A dodecomino in the magnetic field B = 1.5

■ ■ · ·
■ ■ ■ ·
■ ■ ■ ·
■ ■ ■ ■

These unit squares have the origin at the picture's lower left corner. Bound the lowest eigenvalue λ₁ of the continuum (−i∇ − A)², with curl A = B and hard walls.

Bounds, including that on |A|, are rounded outwards (lower ones down, upper ones up). Percentages come from the printed bounds.

The flux is 1.5×12/2π = 2.86 quanta. Take A = B(−0.1x − 0.5y + 1, 0.5x + 0.1y − 0.8).

hull corner | A/B | squared
(0, 0) | (1, −0.8) | 1.64
(4, 0) | (0.6, 1.2) | 1.8
(4, 1) | (0.1, 1.3) | 1.7
(3, 3) | (−0.8, 1) | 1.64
(2, 4) | (−1.2, 0.6) | 1.8
(0, 4) | (−1, −0.4) | 1.16

So |A| ≤ 1.35B, and by the triangle inequality no √λₙ moves faster than 1.35 per unit of B. If the bound so carried for level n exceeds Ritz value n − 1, Lehmann–Goerisch restores tight lower bounds below n. Each step thus spends at least one level. At B = 0, where Lehmann–Goerisch starts the chain from Liu's bound on a higher level, 1.9338 ≤ λ₁ ≤ 1.9340. Each row carries one bound to the next field, checks it against the Ritz value below it, and encloses λ₁ there.

at the old B | new B | carried bound | Ritz | λ₁
λ₂₀ ≥ 27.14 | 0.09 | (√27.14 − 0.1215)² ≥ 25.88 | λ₁₉ ≤ 25.65 | 1.935 to 1.936
λ₁₉ ≥ 25.49 | 0.15 | (√25.49 − 0.081)² ≥ 24.67 | λ₁₈ ≤ 24.47 | 1.937 to 1.938
λ₁₇ ≥ 24.12 | 0.35 | (√24.12 − 0.27)² ≥ 21.54 | λ₁₆ ≤ 21.40 | 1.953 to 1.954
λ₁₆ ≥ 21.28 | 0.37 | (√21.28 − 0.027)² ≥ 21.03 | λ₁₅ ≤ 20.89 | 1.956 to 1.957
λ₁₅ ≥ 20.77 | 0.51 | (√20.77 − 0.189)² ≥ 19.08 | λ₁₄ ≤ 18.99 | 1.976 to 1.977
λ₁₃ ≥ 18.71 | 0.6 | (√18.71 − 0.1215)² ≥ 17.67 | λ₁₂ ≤ 17.59 | 1.992 to 1.993
λ₁₂ ≥ 17.53 | 0.72 | (√17.53 − 0.162)² ≥ 16.19 | λ₁₁ ≤ 16.06 | 2.017 to 2.018
λ₁₁ ≥ 16.02 | 0.88 | (√16.02 − 0.216)² ≥ 14.33 | λ₁₀ ≤ 14.18 | 2.058 to 2.059
λ₁₀ ≥ 14.14 | 0.94 | (√14.14 − 0.081)² ≥ 13.53 | λ₉ ≤ 13.44 | 2.076 to 2.077
λ₉ ≥ 13.39 | 1.09 | (√13.39 − 0.2025)² ≥ 11.94 | λ₈ ≤ 11.88 | 2.124 to 2.125
λ₈ ≥ 11.85 | 1.13 | (√11.85 − 0.054)² ≥ 11.48 | λ₇ ≤ 11.35 | 2.138 to 2.139
λ₇ ≥ 11.29 | 1.25 | (√11.29 − 0.162)² ≥ 10.22 | λ₆ ≤ 10.08 | 2.183 to 2.184
λ₆ ≥ 10.03 | 1.49 | (√10.03 − 0.324)² ≥ 8.082 | λ₅ ≤ 8.029 | 2.285 to 2.286
λ₅ ≥ 8.007 | 1.5 | (√8.007 − 0.0135)² ≥ 7.930 | λ₄ ≤ 6.992 | 2.28991 to 2.29002

After 14 steps with 1141 quintic functions (4.6 s), 2.28991 ≤ λ₁ ≤ 2.29002, a width of 0.031% of the magnetic shift, which is about 2.29002 − 1.9338 = 0.35622. Also 3.737 ≤ λ₂ ≤ 3.739 and 5.556 ≤ λ₃ ≤ 5.557. The Landau bound λ₁ ≥ B reaches 66% of λ₁, and the diamagnetic bound, which is the field-free 1.9338, reaches 84%. Uncertified, the field-free state has the position covariance C ≈ [0.296, −0.056; −0.056, 0.433], so its shift B² det C/tr C ≈ 0.386 in the best linear gauge is 1.08 times the true one.